Bounds on the addition energy of a 10-site piece of the triangular lattice in the Hubbard model

The sites, with one orbital each, lie on a triangular grid:

   1
 2   3   4   5   6
       7   8   9
        10

The 16 nearest-neighbour bonds are 1–2–3–4–5–6, 7–8–9, 1–3, 3–7, 4–7, 4–8, 5–8, 5–9, 6–9, 7–10 and 8–10. The Hamiltonian is H = −t Σ hᵢⱼ + U Σ nᵢ↑nᵢ↓, where hᵢⱼ = Σσ (c†ᵢσ cⱼσ + h.c.) hops along a bond. Here t = 1 and U = 6, so energies are in units of t.

E(N) is the lowest energy of this finite lattice model with N electrons and any spin. We bound Δ = E(13) + E(11) − 2E(12).

Bounds are rounded outwards (lower ones down, upper ones up). Differences and percentages come from the printed numbers.

The one-electron levels are −3.6206, −2.2293, −1.4600, −0.3217, 0.3742, 0.8604, 1, 1.5907, 1.7754 and 2.0307, so 12 free electrons close a shell below a gap of 0.1396. Site by site, the frontier orbitals are (0.13, 0.13, −0.23, 0.15, 0.43, 0.26, −0.20, −0.13, −0.66, 0.38) at 0.8604 and (0.71, −0.71, 0, 0, 0, 0, 0, 0, 0, 0) at 1.

energy | N = 11 | N = 12 | N = 13 | second difference
free electrons | −13.6544 | −12.7940 | −11.7940 | 0.1396
least interaction energy | 6 | 12 | 18 | 0
best determinant found (upper bounds) | 0.568 | 5.303 | 10.346 | 0.308
Lanczos vector (upper bounds) | −0.638 | 4.191 | 9.663 | 0.643

The Lanczos vectors have spins 1/2, 1 and 1/2. To prove Δ > 0, lower bounds on E(11) and E(13) must add up to more than 2×(4.191) = 8.382. For each N we minimize ⟨H⟩ over moments for which ⟨A†B⟩ is a positive semidefinite matrix and ⟨A†(Σnᵢ − N)⟩ = 0, averaging over the symmetry (1↔2), and verify the dual solution in interval arithmetic. For N = 11 and 13 every multiplet has a member with total Sᶻ = ½, so that is fixed too. Rung 0 draws A and B from 1, cᵢσ, nᵢ, nᵢ↑nᵢ↓, cᵢ↑cᵢ↓ and the spins Sᵢ, and each later rung adds a family, all together with adjoints, spin-rotated images and i ↔ j.

rung | added | most moments | seconds | E(11) ≥ | E(12) ≥ | E(13) ≥ | Δ ≥ | Δ ≤
0 | – | 505 | 0.3 | −7.614 | −0.760 | 6.206 | −9.790 | 10.545
1 | nᵢ↓cᵢ↑ on the 10 sites | 725 | 0.5 | −2.885 | 2.085 | 8.066 | −3.201 | 4.855
2 | Sᶻᵢcⱼ↑ + S⁻ᵢcⱼ↓ on the 16 bonds | 2303 | 11 | −1.518 | 3.491 | 9.118 | −0.782 | 2.043
3 | Sᵢ×Sⱼ on the 16 bonds | 2569 | 14 | −1.517 | 3.492 | 9.118 | −0.781 | 2.041

No rung decides the sign of Δ, which the trial states put at 0.643. The last brackets on the three energies are 0.879, 0.699 and 0.545 wide, which makes that on Δ 2.822 wide, or 439% of the trial states' |Δ|.

Rung 3 gives these bounds when it is told less about the sector.

rung 3 with | E(11) ≥ | E(12) ≥ | E(13) ≥ | Δ ≥ | Δ ≤
no condition on Sᶻ | −1.536 | 3.492 | 9.107 | −0.811 | 2.041
only ⟨Σnᵢ⟩ = N | −1.536 | 3.492 | 9.106 | −0.812 | 2.041

These are some of the last rung's uncertified moments, with the symmetry-averaged trial states' in brackets.

moment | N = 11 | N = 12 | N = 13
⟨n₁⟩ | 1.075 (0.989) | 1.208 (1.235) | 1.324 (1.327)
⟨n₃⟩ | 1.097 (1.104) | 1.204 (1.196) | 1.294 (1.284)
⟨n₄⟩ | 1.127 (1.157) | 1.212 (1.204) | 1.282 (1.235)
⟨n₅⟩ | 1.116 (1.134) | 1.194 (1.183) | 1.265 (1.231)
⟨n₆⟩ | 1.083 (1.118) | 1.198 (1.220) | 1.331 (1.353)
⟨n₇⟩ | 1.106 (1.091) | 1.192 (1.173) | 1.282 (1.288)
⟨n₈⟩ | 1.114 (1.181) | 1.203 (1.217) | 1.291 (1.291)
Σ⟨nᵢ↑nᵢ↓⟩ | 1.442 (1.495) | 2.278 (2.332) | 3.155 (3.202)

Around other electron numbers, rung 3 gives:

N | E(N) ≥ | E(N) ≤ | Δ ≥ | trial Δ | Δ ≤
8 | −9.991 | −9.428 | – | – | –
9 | −8.221 | −7.550 | −0.581 | 0.647 | 1.989
10 | −5.690 | −5.025 | 0.312 | 1.862 | 3.192
11 | −1.517 | −0.638 | −0.922 | 0.442 | 2.200
12 | 3.492 | 4.191 | −0.781 | 0.643 | 2.041
13 | 9.118 | 9.663 | −0.488 | 0.677 | 1.767
14 | 15.346 | 15.812 | −0.372 | 0.555 | 1.487
15 | 22.134 | 22.516 | −0.557 | 0.281 | 1.045
16 | 29.129 | 29.501 | – | – | –